Free energy of the Ising ferromagnet in a field on a two-dimensional net with coordination 4 and 6

The infinite net has sites A, B, C and D in each cell (x,y). The bonds are A–B, A–B(1,0), A–C, A–C(0,−1), A–D(0,−1), A–D(1,−1), B–C, B–D, C–D(1,0) and their translates, where a bare letter means cell 0. Each site has a spin + or −, and δᵢⱼ is 1 for equal spins and 0 otherwise, while uᵢ is 1 for + and 0 for −. The Boltzmann weight has a factor (5/3)^δᵢⱼ for each bond and (4/3)^uᵢ for each site. Up to a shift of the energy's zero, that is H = −ΣJσᵢσⱼ − hΣσᵢ with βJ = 0.255 and βh = 0.144. Z sums these weights on a box of N sites with free boundaries. Bound p = lim (ln Z)/N, which is −βf per site.

Bounds are rounded outwards (lower ones down, upper ones up). Gaps and percentages come from the printed numbers.

Give the states +, − independent probabilities (12/13, 1/13) on A; (7/8, 1/8) on B, C and D. By Gibbs–Bogoliubov, p is at least any state's entropy plus its mean log weight, here 0.3504 + 1.8119 ln(5/3) + 0.8870 ln(4/3), so p ≥ 1.5311.

Order the sites by y, then x, then letter, and write the weight as a product of one factor W per site, which depends on that site and on a few earlier ones, its shield. Summing over the last site turns its W into a number R(shield), and so on backwards, so each site multiplies Z by between min R and max R. Moving a positive factor from some sites in one W to their translates in another leaves p unchanged, and can make R more even. Each site is numbered 0, and its shield 1, 2, … is the first k of its list, but always includes those before the semicolon, with which it interacts.
A: D(1,−1), D(0,−1), C(0,−1); A(−1,0), C(−1,0), D(2,−1), C(1,−1), D(−1,0), D(3,−1), C(2,−1)
B: A, A(−1,0); C(−1,0), D(−1,0), D(2,−1), C(1,−1), D(1,−1), D(−2,0), C(−2,0), D(3,−1)
C: B, A; C(−1,0), D(−1,0), D(2,−1), C(1,−1), D(1,−1), D(3,−1), C(2,−1), D(−2,0)
D: B, C(−1,0); C, D(−1,0), D(−2,0), C(−2,0), A, D(2,−1), C(1,−1), D(1,−1)

With nothing moved, only the sites that interact with site 0 matter.
A: W = (5/3)^(δ₀₁ + δ₀₂ + δ₀₃) · (4/3)^u₀, so R(+++) = 500/81 + 1 = 581/81, R(++−) = R(+−+) = R(−++) = 100/27 + 5/3 = 145/27, R(+−−) = R(−+−) = R(−−+) = 20/9 + 25/9 = 5, R(−−−) = 4/3 + 125/27 = 161/27.
B: W = (5/3)^(δ₀₁ + δ₀₂) · (4/3)^u₀, so R(++) = 100/27 + 1 = 127/27, R(+−) = R(−+) = 20/9 + 5/3 = 35/9, R(−−) = 4/3 + 25/9 = 37/9.
C: W = (5/3)^(δ₀₁ + δ₀₂) · (4/3)^u₀, so R(++) = 100/27 + 1 = 127/27, R(+−) = R(−+) = 20/9 + 5/3 = 35/9, R(−−) = 4/3 + 25/9 = 37/9.
D: W = (5/3)^(δ₀₁ + δ₀₂) · (4/3)^u₀, so R(++) = 100/27 + 1 = 127/27, R(+−) = R(−+) = 20/9 + 5/3 = 35/9, R(−−) = 4/3 + 25/9 = 37/9.
Hence 5 × 35/9 × 35/9 × 35/9 ≤ e^(4p) ≤ 581/81 × 127/27 × 127/27 × 127/27, and 1.420 ≤ p ≤ 1.654.

At k = 2, move factors from 3 of A to 0 of C; 1 of A to 0 of D; 2 of A to 0 of D; 1 of B to 0 of A; 2 of B to 0 of A; 1 of C to 0 of B; 1 of D to 0 of B and 2 of D to 0 of C.
A: W = (5/3)^(δ₀₁ + δ₀₂ + δ₀₃) · (4/3)^u₀ · (7/8)^(u₁ + u₂ + u₃) · (7/6)^(2u₀), so R(+++) = 5.629 + 0.670 = 6.299, R(++−) = R(+−+) = R(−++) = 3.860 + 1.276 = 5.136, R(+−−) = R(−+−) = R(−−+) = 2.6466 + 2.4306 ≈ 5.077, R(−−−) = 1.8148 + 4.6296 ≈ 6.444.
B: W = (5/3)^(δ₀₁ + δ₀₂) · (4/3)^u₀ · (6/7)^(u₁ + u₂) · (5/4)^u₀ · (8/7)^u₀, so R(++) = 3.887 + 0.735 = 4.622, R(+−) = R(−+) = 2.721 + 1.429 = 4.150, R(−−) = 1.905 + 2.778 = 4.683.
C: W = (5/3)^(δ₀₁ + δ₀₂) · (4/3)^u₀ · (8/7)^(2u₀) · (4/5)^u₁, so R(++) = 3.870 + 0.800 = 4.670, R(+−) = 2.322 + 1.333 = 3.655, R(−+) = 2.902 + 1.667 = 4.569, R(−−) = 1.741 + 2.778 = 4.519.
D: W = (5/3)^(δ₀₁ + δ₀₂) · (4/3)^u₀ · (8/7)^(2u₀ − u₁ − u₂), so R(++) = 3.7037 + 0.7656 ≈ 4.469, R(+−) = R(−+) = 2.540 + 1.458 = 3.998, R(−−) = 1.741 + 2.778 = 4.519.
Hence, rounding outwards, 5.077 × 4.149 × 3.655 × 3.998 ≤ e^(4p) ≤ 6.445 × 4.683 × 4.670 × 4.520, and 1.432 ≤ p ≤ 1.615.

Next, arbitrary moved factors are optimized for each side separately, the lower one by a local search. The upper bound is then the Markov entropy decomposition, which replaces the entropy per site by that of a site given its shield. Gaps are relative to Δ = p − 1.4117, the gain over uniformly random states, which is 0.141 at the midpoint of the best bounds.
k | shield states | p ≥ | p ≤ | gap/Δ | time
2 | 20 | 1.545 | 1.586 | 29% | 0.2 s
3 | 32 | 1.548 | 1.570 | 16% | 0.2 s
4 | 64 | 1.5509 | 1.5578 | 4.9% | 0.2 s
5 | 128 | 1.5512 | 1.5558 | 3.3% | 0.3 s
6 | 256 | 1.5516 | 1.5548 | 2.3% | 0.4 s
7 | 512 | 1.55218 | 1.55309 | 0.65% | 0.6 s
8 | 1,024 | 1.55226 | 1.55272 | 0.33% | 2 s
9 | 2,048 | 1.55230 | 1.55261 | 0.22% | 8 s
10 | 4,096 | 1.55235 | 1.55248 | 0.092% | 51 s

The Bethe approximation, 1.5488, lies 2.5% of Δ below the best lower bound. At k = 7, the upper bound is 1.654 with nothing moved, 1.6033 with one-site factors, 1.55502 with pairs, 1.55318 with triples and 1.55309 with four-site factors, as with all factors.

The local distribution that attains the k = 10 upper bound has, uncertified, ⟨δᵢⱼ⟩ = 0.768 and ⟨uᵢ⟩ = 0.814, against 0.805 and 0.887 in the product state. With the weight (4/3)^(uᵢ) changed to w^(uᵢ), the bounds on p are these.
w | product state ≥ | k = 7 ≥ | k = 7 ≤
11/10 | 1.364 | 1.4070 | 1.4111
6/5 | 1.438 | 1.4692 | 1.4713
5/4 | 1.474 | 1.5005 | 1.5021
4/3 | 1.531 | 1.55218 | 1.55309
3/2 | 1.636 | 1.65119 | 1.65155
5/3 | 1.732 | 1.74338 | 1.74355
5/2 | 2.111 | 2.115805 | 2.115817